Adsorbed layer on the square lattice, with a hard core, V₂, V₃ and V₅

The infinite square lattice consists of the integer points (x, y), with metric R² = x² + y². Each site has an occupation n = 0 or 1, and H = Σ V nᵢnⱼ, counting each pair once, with couplings labelled by symmetry class. No two particles may form a pair of class 1. The particles model adatoms on the hollow sites of an fcc(100) face, ignoring any lower symmetry of the substrate.

class | R² | example | pairs per site
1 | 1 | (0,0) to (1,0) | 2
2 | 2 | (0,0) to (1,1) | 2
3 | 4 | (0,0) to (2,0) | 2
5 | 8 | (0,0) to (2,2) | 2

Bound the least energy per site E₀ at each coverage θ from 0 to close packing, for (V₂, V₃, V₅) = (6, 3, 1), (1, 1, 1), (3, 2, 1), (−10, 1, 7) and (5, 2, −1).

With spatial averages θ = ⟨n⟩ and P = ⟨nᵢnⱼ⟩, the energy per site is E = 2V₂P₂ + 2V₃P₃ + 2V₅P₅. An inequality that holds in every state of a small cluster can be averaged over all the cluster's symmetry images. That makes it a linear constraint on these moments in any configuration, periodic or not. Below, a, b, c, … are the values on a cluster's sites, in order, and brackets give the classes of their pairs. Coexisting domains of two structures attain the chord between their points (θ, E). Kanamori's method proves a chord to be E₀ by writing E minus the chord as a sum of nonnegative terms.

For (6, 3, 1), E = 12P₂ + 6P₃ + 2P₅. A search of periodic cells suggests these structures, with moments (θ, P₂, P₃, P₅):
I: the empty lattice; (0, 0, 0, 0); E = 0
II: particles only where 2x − y ≡ 0 mod 5 (5-site √5×√5 cell); (1/5, 0, 0, 0); E = 0
III: particles only where 2x − y ≡ 0, 3 mod 7 (7-site cell); (2/7, 1/14, 1/14, 0); E = 9/7
IV: particles only where x − y ≡ 0 mod 3 (3-site cell); (1/3, 1/6, 0, 1/6); E = 7/3
V: particles only where x − y ≡ 0, 2 mod 5 (5-site cell); (2/5, 3/10, 1/5, 1/5); E = 26/5
VI: particles only where x + y ≡ 0 mod 2 (2-site √2×√2 cell); (1/2, 1/2, 1/2, 1/2); E = 10

Chord I–II is exact, as E = 12P₂ + 6P₃ + 2P₅ ≥ 0.
On the centred square a (0,−1), b (−1,0), c (0,0), d (1,0), e (0,1) [ac, bc, cd, ce excluded; ab, ad, be, de in class 2; ae, bd in 3], the integer N = a+b+c+d+e has ⟨N⟩ = 5θ and ⟨N²⟩ = 5θ + 8P₂ + 4P₃, so (N−1)(N−2) ≥ 0 gives L₁ = 1 − 5θ + 4P₂ + 2P₃ ≥ 0.
Chord II–III is exact, as E − (15θ − 3) = 3L₁ + 2P₅ ≥ 0.
On the square a (0,0), b (1,0), c (0,1), d (1,1) [ab, ac, bd, cd excluded; ad, bc in 2], N = a+b+c+d has ⟨N⟩ = 4θ and ⟨N²⟩ = 4θ + 4P₂, so (N−1)(N−2) ≥ 0 gives L₂ = 1 − 4θ + 2P₂ ≥ 0.
On a (0,0), b (1,0), c (2,0), d (0,1), e (1,1), f (2,1), g (0,2), k (1,2), l (2,2), add these lines, whose means follow the arrows:
  −(b + d + e + f + k) − 3(a + c + g + l) → −17θ
  bd + bf + dk + fk → 4P₂
  3(ac + ag + cl + gl) − 2(bk + df) → 8P₃
  3(al + cg) → 6P₅
Over 63 allowed states the least sum is −4, so L₃ = 4 − 17θ + 4P₂ + 8P₃ + 6P₅ ≥ 0.
Chord III–IV is exact, as E − (22θ − 5) = (5/3)L₁ + 2L₂ + (1/3)L₃ ≥ 0.
On (0,0), (2,0), (1,1) [ac, bc in 2; ab in 3], (a+b−c)(a+b−c−1) ≥ 0 gives L₄ = θ − 2P₂ + P₃ ≥ 0.
On the centred square a (0,0), b (2,0), c (1,1), d (0,2), e (2,2) [ac, bc, cd, ce in 2; ab, ad, be, de in 3; ae, bd in 5], N = a+b−2c+d+e has ⟨N⟩ = 2θ and ⟨N²⟩ = 8θ − 16P₂ + 8P₃ + 4P₅, so N(N−1) ≥ 0 gives L₅ = 3θ − 8P₂ + 4P₃ + 2P₅ ≥ 0.
Chord IV–V is exact, as E − (43θ − 12) = 12L₂ + 2L₄ + L₅ ≥ 0.
On (0,0), (1,1), (2,2) [ab, bc in 2; ac in 5], (a−b+c)(a−b+c−1) ≥ 0 gives L₆ = θ − 2P₂ + P₅ ≥ 0.
Chord V–VI is exact, as E − (48θ − 14) = 14L₂ + 6L₄ + 2L₆ ≥ 0.
On (0,0), (2,0) [in class 3], L₇ = ⟨b(1−a)⟩ = θ − P₃ ≥ 0.
Also 1/2 − θ = (1/2)L₂ + (1/2)L₄ + (1/2)L₇, so VI is close-packed.

So at chemical potential μ the ground state has θ = 1/5 for 0 < μ < 15, θ = 2/7 for 15 < μ < 22, θ = 1/3 for 22 < μ < 43 and θ = 2/5 for 43 < μ < 48. A linear program at fixed θ also bounds E₀, starting from the range that the one-site moment leaves each term alone (Fréchet's inequalities). The table gives its bound at the θ of II, III, IV, V and VI as larger clusters are admitted, and the worst gap there, relative to |E| = 10 of VI.

θ | 1/5 | 2/7 | 1/3 | 2/5 | 1/2 | gap
each term alone (Fréchet) | 0 | 0 | 0 | 0 | 0 | 100%
plus L on ≤ 3 sites | 0 | 0 | 0 | 0 | 0 | 100%
plus L on ≤ 4 sites | 0 | 6/7 | 2 | 26/5 | 10 | 4.3%
plus L on ≤ 5 sites | 0 | 9/7 | 7/3 | 26/5 | 10 | 0
plus L on ≤ 9 sites | 0 | 9/7 | 7/3 | 26/5 | 10 | 0

For (1, 1, 1), E = 2P₂ + 2P₃ + 2P₅. The candidates are:
I: θ = 0, E = 0
II: θ = 1/5, E = 0
VII: particles only where 2x − y ≡ 0, 3 mod 8 (8-site cell); (1/4, 1/16, 0, 0); E = 1/8
III: θ = 2/7, E = 2/7
VIII: particles only where 3x + 2y ≡ 0, 1, 5, 6 mod 12 (12-site cell); (1/3, 1/6, 1/8, 0); E = 7/12
V: θ = 2/5, E = 7/5
VI: θ = 1/2, E = 3

Chord I–II is exact, as E = 2P₂ + 2P₃ + 2P₅ ≥ 0.
Chord II–VII is exact, as E − ((5/2)θ − 1/2) = (1/2)L₁ + P₃ + 2P₅ ≥ 0.
Chord VII–III is exact, as E − ((9/2)θ − 1) = (1/3)L₁ + (1/6)L₃ + P₅ ≥ 0.
Chord III–VIII is exact, as E − ((25/4)θ − 3/2) = (1/2)L₂ + (1/4)L₃ + (1/2)P₅ ≥ 0.
On the sites of L₃, add:
  5e − (b + d + f + k) − 3(a + c + g + l) → −11θ
  bd + bf + dk + fk − 3(ae + ce + eg + el) → −8P₂
  3(ac + ag + cl + gl) − 2(bk + df) → 8P₃
  3(al + cg) → 6P₅
Over 63 allowed states the least sum is −4, so L₈ = 4 − 11θ − 8P₂ + 8P₃ + 6P₅ ≥ 0.
Chord VIII–V is exact, as E − ((49/4)θ − 7/2) = (5/2)L₂ + (1/2)L₆ + (1/4)L₈ ≥ 0.
Chord V–VI is exact, as E − (16θ − 5) = 5L₂ + 2L₄ + 2L₆ ≥ 0.
So θ = 1/5 for 0 < μ < 5/2, θ = 1/4 for 5/2 < μ < 9/2, θ = 2/7 for 9/2 < μ < 25/4, θ = 1/3 for 25/4 < μ < 49/4 and θ = 2/5 for 49/4 < μ < 16. At θ = 1/2 the linear program's bound, with Fréchet's inequalities always kept, drops from 3 to 5/4 without L₂, 11/4 without L₄ and 5/2 without L₆. No other single L matters there.

For (3, 2, 1), E = 6P₂ + 4P₃ + 2P₅. The candidates are:
I: θ = 0, E = 0
II: θ = 1/5, E = 0
VII: θ = 1/4, E = 3/8
III: θ = 2/7, E = 5/7
IV: θ = 1/3, E = 4/3
V: θ = 2/5, E = 3
VI: θ = 1/2, E = 6

Chord I–II is exact, as E = 6P₂ + 4P₃ + 2P₅ ≥ 0.
Chord II–VII is exact, as E − ((15/2)θ − 3/2) = (3/2)L₁ + P₃ + 2P₅ ≥ 0.
Chord VII–III is exact, as E − ((19/2)θ − 2) = (4/3)L₁ + (1/6)L₃ + P₅ ≥ 0.
Chord III–IV is exact, as E − (13θ − 3) = (2/3)L₁ + L₂ + (1/3)L₃ ≥ 0.
Chord IV–V is exact, as E − (25θ − 7) = (17/3)L₂ + (4/3)L₄ + (1/3)L₈ ≥ 0.
Chord V–VI is exact, as E − (30θ − 9) = 9L₂ + 4L₄ + 2L₆ ≥ 0.
So θ = 1/5 for 0 < μ < 15/2, θ = 1/4 for 15/2 < μ < 19/2, θ = 2/7 for 19/2 < μ < 13, θ = 1/3 for 13 < μ < 25 and θ = 2/5 for 25 < μ < 30. At θ = 1/2 the linear program's bound drops from 6 to 11/4 without L₂, 11/2 without L₄ and 11/2 without L₆. No other single L matters there.

For (−10, 1, 7), E = −20P₂ + 2P₃ + 14P₅. The candidates are:
I: θ = 0, E = 0
IX: particles only where 3x + 2y ≡ 0, 1, 5, 6 mod 13 (13-site √13×√13 cell); (4/13, 2/13, 1/13, 0); E = −38/13
VIII: θ = 1/3, E = −37/12
V: θ = 2/5, E = −14/5
VI: θ = 1/2, E = −2

Chord I–IX is exact, as E + (19/2)θ = (1/2)L₅ + 8L₆ + 5P₅ ≥ 0.
Chord IX–VIII is exact, as E − (−(25/4)θ − 1) = 9L₆ + (1/4)L₈ + (7/2)P₅ ≥ 0.
Chord VIII–V is exact, as E − ((17/4)θ − 9/2) = (7/2)L₂ + (25/2)L₆ + (1/4)L₈ ≥ 0.
Chord V–VI is exact, as E − (8θ − 6) = 6L₂ + 2L₄ + 14L₆ ≥ 0.
So θ = 4/13 for −19/2 < μ < −25/4, θ = 1/3 for −25/4 < μ < 17/4 and θ = 2/5 for 17/4 < μ < 8. At θ = 1/3 the linear program's bound drops from −37/12 to −31/6 without L₆. No other single L matters there.

For (5, 2, −1), E = 10P₂ + 4P₃ − 2P₅. The candidates are:
I: θ = 0, E = 0
X: particles only at (0,0), with periods (2,2), (2,−2) (8-site 2√2×2√2 cell); (1/8, 0, 0, 1/8); E = −1/4
XI: particles only where 2x − y ≡ 0 mod 6 (6-site cell); (1/6, 0, 0, 1/12); E = −1/6
II: θ = 1/5, E = 0
IV: θ = 1/3, E = 4/3
VI: θ = 1/2, E = 6

On (0,0), (2,2) [in class 5], L₉ = ⟨a(1−b)⟩ = θ − P₅ ≥ 0.
Chord I–X is exact, as E + 2θ = 2L₉ + 10P₂ + 4P₃ ≥ 0.
On a (−1,0), b (0,0), c (1,0), d (2,0), e (−1,1), f (0,1), g (1,1), k (2,1), l (0,2), m (1,2), o (2,2), add:
  a + b − 2(c + e + f + g + k) → −8θ
  3(dg + km) + 2(be + cf + ck + go) + af + el + fm → 17P₂
  2(cm + do + eg + fk) → 8P₃
  −2dl − 3(am + bo) → −8P₅
  2(ce + dm) + al − (ag + bk) − 3bm → 0, in a further class 4, with R² = 5
  2ek − 2ad → 0, in a further class 6, with R² = 9
  de − ak → 0, in a further class 7, with R² = 10
Over 155 allowed states the least sum is −2, so L₁₀ = 2 − 8θ + 17P₂ + 8P₃ − 8P₅ ≥ 0.
Chord X–XI is exact, as E − (2θ − 1/2) = (1/4)L₁₀ + (23/4)P₂ + 2P₃ ≥ 0.
On a (0,0), b (1,0), c (2,0), d (0,1), e (1,1), f (2,1), g (0,2), k (1,2), add:
  c + g − 2(a + b + d + e + f + k) → −10θ
  3(bf + dk) + 2(ae + bd + fk) + ce + eg → 14P₂
  2(bk + df) + ac + ag → 6P₃
  −4cg → −4P₅
  2(af + ak) − (bg + cd + ck + fg) → 0, in class 4
Over 42 allowed states the least sum is −2, so L₁₁ = 1 − 5θ + 7P₂ + 3P₃ − 2P₅ ≥ 0.
Chord XI–II is exact, as E − (5θ − 1) = L₁₁ + 3P₂ + P₃ ≥ 0.
On a (0,0), b (1,0), c (0,1), d (1,1), e (2,1), f (1,2), g (2,2), add:
  −2(b + c + d + e + f) → −10θ
  2(bc + be + cf + ef) + ad + dg → 10P₂
  2(bf + ce) → 4P₃
  −2ag → −2P₅
Over 29 allowed states the least sum is −2, so L₁₂ = 1 − 5θ + 5P₂ + 2P₃ − P₅ ≥ 0.
Chord II–IV is exact, as E − (10θ − 2) = 2L₁₂ ≥ 0.
On a (0,0), b (1,0), c (2,0), d (0,1), e (0,2) [ab, ad, bc, de excluded; bd in 2; ac, ae in 3; ce in 5], ⟨c(1−d)(1−e) + e(1−b)(1−c) + (1−a)(1−b)(1−d)(1−e) + (1−a)(1−b)(1−c)(1−d)⟩ = 2 − 6θ + 2P₂ + 2P₃ − 2P₅, so L₁₃ = 1 − 3θ + P₂ + P₃ − P₅ ≥ 0.
Chord IV–VI is exact, as E − (28θ − 8) = 6L₂ + 2L₄ + 2L₁₃ ≥ 0.
So θ = 1/8 for −2 < μ < 2, θ = 1/6 for 2 < μ < 5, θ = 1/5 for 5 < μ < 10 and θ = 1/3 for 10 < μ < 28. At θ = 1/2 the linear program's bound drops from 6 to 3 without L₂. No other single L matters there.

The searches whose results were kept took 0.6 s, with candidate clusters and inequalities already listed.